Moment hierarchy for the spin-1 Heisenberg model on a four-coordinated tetragonal net, J = (−0.6, 1, −1)

Spins 1 sit on an infinite four-coordinated tetragonal net. Its 3D cell has eight sites (A1 to A8), and A6(0,−1,1) is A6 shifted by (0,−1,1) cells. Each cell's 16 bonds form three symmetry classes:
class 1, J₁ = −0.6: A1–A2, A1–A3, A2–A5, A3–A5, A4–A6, A4–A7, A6–A8, A7–A8 (making squares)
class 2, J₂ = 1: A1–A4, A2–A6(0,−1,1), A3–A7(−1,0,1), A5–A8(−1,−1,0) (making dimers)
class 3, J₃ = −1: A1–A5(1,0,0), A2–A3(0,−1,0), A4–A8(0,−1,0), A6–A7(−1,0,0) (making dimers)
H = Σ J Sᵢ·Sⱼ counts each bond once, with ħ = 1. Bound the ground-state energy per site, e.

Bounds and proved ranges are rounded outwards (lower ends down, upper ends up), and a tiny safety margin can shift even round values. Gaps and percentages come from the printed numbers.

Let c₁, c₂, c₃ be the means of ⟨S·S⟩ over each class. Then e = −0.6 c₁ + 0.5 c₂ − 0.5 c₃. Adding angular momenta shows −c₁ ≥ −1 on a bond, c₂ ≥ −2 on a bond and −c₃ ≥ −1 on a bond. Multiplying by 0.6, 0.5 and 0.5 and summing gives e ≥ −2.1000.

Any state bounds e from above. These repeat a unit along the given cell vectors, perhaps with commuting or disjoint gates on top, so that interval arithmetic can evaluate them on the infinite lattice.
optimized unit | repeated by | e ≤
eight unentangled spins | (1,0,0) (0,1,0) (0,0,1) | −1.6 + 10⁻⁶
eight spins with 16 commuting gates exp(−iθSᶻSᶻ), one a bond, in local axes | (1,0,0) (0,1,0) (0,0,1) | −1.6907
two 8-site clusters | (1,1,0) (1,0,−1) (1,−1,0) | −1.7064
two 8-site clusters joined by four 3-site and two 2-site gates | (1,0,0) (0,1,0) (0,0,2) | −1.7071

The matrix ⟨P†Q⟩ over any list of operators is positive semidefinite in every state. A ground state averaged over symmetries keeps its energy, so entries can be equated under translations and 8 point operations, and many vanish or coincide by spin symmetries and time reversal. Optimizing over the remaining entries, or moments, is a semidefinite program, whose dual certificate is verified in interval arithmetic. The list is centred on A1, with 1 included, and reach is the sum of an operator's sites' distances from the centre, in bonds. For example, with A1, A2, A4 as sites 0 to 2, the matrix's real part, summed over components, includes
P \ Q | S₀ | S₁ | S₂ | iS₀×S₁ | iS₀×S₂
S₀ | 2 | c₁ | c₂ | −c₁ | −c₂
S₁ | c₁ | 2 | ⟨S₁·S₂⟩ | c₁ | 0
S₂ | c₂ | ⟨S₁·S₂⟩ | 2 | 0 | c₂
iS₀×S₁ | −c₁ | c₁ | 0 | 4 − c₁ − ⟨(S₀·S₁)²⟩ | 2⟨S₁·S₂⟩ − Re⟨(S₀·S₁)(S₀·S₂)⟩
iS₀×S₂ | −c₂ | 0 | c₂ | 2⟨S₁·S₂⟩ − Re⟨(S₀·S₁)(S₀·S₂)⟩ | 4 − c₂ − ⟨(S₀·S₂)²⟩

rung | operators added (how many) | moments | e ≥ | relative gap to −1.7071 | uncertified c₁, c₂, c₃ | seconds
1 | Sᵢ to reach 1 (5) | 9 | −3.2001 | 87% | 2.00, −2.00, 2.00 | <0.1
2 | Sᵢ to reach 3 (39) | 144 | −3.2001 | 87% | 2.00, −2.00, 2.00 | <0.1
3 | Sᵢ·Sⱼ on bonds to reach 3 (16) | 216 | −3.2001 | 87% | 2.00, −2.00, 2.00 | <0.1
4 | Sᵢ×Sⱼ on bonds to reach 3 (16) | 338 | −1.7798 | 4.3% | 0.91, −1.52, 0.94 | <0.1
5 | rank-2 SᵢSⱼ on bonds to reach 3 (16) | 338 | −1.7798 | 4.3% | 0.91, −1.52, 0.94 | 0.1
6 | products of spins two steps apart to reach 2 (48) | 846 | −1.7491 | 2.5% | 0.91, −1.45, 0.95 | 0.4
7 | three-spin products to reach 2 (24) | 1086 | −1.7453 | 2.2% | 0.91, −1.44, 0.95 | 0.9
8 | Sᵢ to reach 4 (83); Sᵢ×Sⱼ on bonds to reach 5 (44); three-spin products to reach 3 (72) | 4447 | −1.7324 | 1.5% | 0.91, −1.42, 0.95 | 19
Rank 2 is the symmetric traceless part of the tensor product, and pairs two steps apart get all three products. Three-spin products live on connected triples, as Sᵢ(Sⱼ·Sₖ) and Sᵢ·(Sⱼ×Sₖ). The levels of a bond require −c₁ ≥ −1, but rungs 1, 2 and 3 have −2.00, −2.00 and −2.00. Rung 4 has −0.91.

Starting from rung 7's −1.7453, each group of operators is either dropped or extended by one shell, and the extensions' gains were used to choose rung 8:
operators | e ≥ if dropped | next reach (how many) | moments | e ≥ if extended
Sᵢ | −1.7818 | 4 (83) | 2054 | −1.7375
Sᵢ·Sⱼ on bonds | −1.7499 | 5 (44) | 1582 | −1.7451
Sᵢ×Sⱼ on bonds | −1.7798 | 5 (44) | 2078 | −1.7407
rank-2 SᵢSⱼ on bonds | −1.7453 | 5 (44) | 2574 | −1.7453
products of spins two steps apart | −1.7627 | not run | – | –
three-spin products | −1.7491 | 3 (72) | 2178 | −1.7433
Dropping Sᵢ costs most, 0.0365 or 96% of that rung's gap. Of the extensions that were run, that of Sᵢ gains most, 0.0078 or 20% of that rung's gap.

Rung 8 raises the −2.1000 worked out above to −1.7324, with a separate certificate that isn't printed. So −1.7324 ≤ e ≤ −1.7071, which is 0.1071 to 0.1324 below the unentangled state's −1.6. Quantum Monte Carlo on 1152 sites at temperature 1/20 gives an uncertified −1.7153 ± 0.0003, 68% of the way from the lower bound to the upper. Minimizing and maximizing a mean under rung 7 and e ≤ −1.7071 bounds it too.
symmetry-averaged mean | rung 8, uncertified | best trial state | proved range
c₁ | 0.908 | 0.901 | 0.753 to 0.989
c₂ | −1.423 | −1.376 | −1.619 to −1.236
c₃ | 0.952 | 0.958 | ≥ 0.816
S·S on A1–A8(0,−1,0) (2 steps) | −1.072 | not run | −1.296 to −0.827
S·S on A1–A5 (2 steps) | 0.890 | not run | 0.604 to 0.994
S·S on A1–A6(0,−1,0) (3 steps) | −0.931 | not run | −1.227 to −0.614
S·S on A1–A8 (3 steps) | −0.919 | not run | not run
S·S on A1–A4(0,0,1) (4 steps) | −0.922 | not run | not run

At other values of J₃, rung 7 and a state with commuting gates, its repeating unit and angles chosen afresh for each row, give these bounds, beside the rung's uncertified means:
J₃ | e ≥ | e ≤ | relative gap | c₁ | c₂ | c₃ | S·S on A1–A8(0,−1,0)
−1.75 | −2.1075 | −2.0465 | 3.0% | 0.93 | −1.40 | 0.98 | −1.14
−1.5 | −1.9858 | −1.9270 | 3.1% | 0.92 | −1.41 | 0.97 | −1.13
−1.25 | −1.8650 | −1.8083 | 3.1% | 0.92 | −1.42 | 0.96 | −1.11
−0.75 | −1.6272 | −1.5745 | 3.3% | 0.91 | −1.46 | 0.94 | −1.05
−0.5 | −1.5118 | −1.4601 | 3.5% | 0.90 | −1.50 | 0.91 | −1.00
0 | −1.3117 | −1.2392 | 5.9% | 0.84 | −1.62 | 0.00 | 0.00